A one-dimensional cluster A₂B with contact forces

The real line holds two bosons A of mass 2 and one particle B of mass 1. H = Σpᵢ²/2mᵢ + Σgᵢⱼδ(xᵢ − xⱼ) over three pairs (ħ = 1), where g(AA) = −3 and g(AB) = −2. Is A₂B stable, and where is the bottom E of its spectrum?

Decimal bounds, including those on the margin of stability, are rounded outwards (lower ones down, upper ones up). Percentages come from the printed bounds.

A pair of reduced mass μ has the cusp exp(−κ|x|), with κ = −μg: κ(AA) = 3 × 1 = 3 and κ(AB) = 2 × 2/3 = 4/3. So A₂ is bound at −½ × 3 × 3 = −9/2 and AB is bound at −½ × 4/3 × 2 = −4/3.

Hall–Post: the internal kinetic energy is the sum of the pairs' relative ones with weights (mᵢ + mⱼ)/5, and each weight divides that pair's energy. That gives E ≥ −(9/2)/(4/5) − 2 × (4/3)/(3/5) = −725/72 ≥ −10.06945.

Barta: E is at least the least Hψ/ψ of any positive ψ. The product ψ of the three cusps cancels every δ, and decays in each gap at the rate a = Σκ of the pairs spanning it. With vᵢ = −∂ᵢ ln ψ/mᵢ, the two orderings up to reflection have
ordering | a | v | Hψ/ψ = −Σ½mv² | probability
AAB | 13/3, 8/3 | −13/6, 5/6, 8/3 | −169/36 − 25/36 − 32/9 = −161/18 | 13/17
ABA | 13/3, 13/3 | −13/6, 0, 13/6 | −169/36 − 169/36 = −169/18 | 4/17
The least value, in ABA, proves E ≥ −169/18 ≥ −9.38889. The probabilities go as 1/Πa, halved for ABA with no separate mirror image, and averaging gives E ≤ −923/102 ≤ −9.04901.

The v need not be a gradient. Squaring ∂ᵢ + mᵢvᵢ proves E ≥ −max Σ½mv² whenever the separation speeds of two neighbours, before and after their exchange, add up to at least −2g: 6 for AA and 4 for AB. The optimum rounds to this, with v reversed and negated in mirror images.
ordering | v | Σ½mv²
AAB | −2.17, 0.83, 2.7 | 9.0428
ABA | −2.13, 0, 2.13 | 9.0738
In AAB, for instance, AA has 2 × 3 = 6 and AB has 1.87 + 2.13 = 4 with ABA. Hence E ≥ −9.0738.

For an upper bound, let the rate in a gap depend freely on the two groups that it separates: a = 4.3 for A–AB and 2.7 for B–A₂.
ordering | probability | v | Σ½mv² | contacts Σga
AAB | 0.7611 | −2.15, 0.8, 2.7 | 8.908 | −12.9 − 5.4 = −18.3
ABA | 0.2389 | −2.15, 0, 2.15 | 9.245 | −8.6 − 8.6 = −17.2
The unrounded entries give E ≤ −9.04902, and sums of 3, 8 and 24 such functions, with identical particles told apart and then symmetrized, give −9.04959, −9.04970 and −9.04972 (0.55 s).

Against E ≤ −9.04972, relative gaps are 11% for Hall–Post, 3.7% for Barta and 0.0056% for the unrounded v, whose bound is −9.05023 (7 ms). Uncertified, the optimum's multipliers (and the trial state) give probability 0.759 (0.762) to AAB and 0.241 (0.238) to ABA, while ⟨δ⟩ is 3.30 (3.30) for AA and 2.05 (2.05) for AB.

Thresholds are −9/2 for B + A₂ and −4/3 for A + AB. So A₂B is stable, by at least 4.54972 and at most 4.55023, against B + A₂.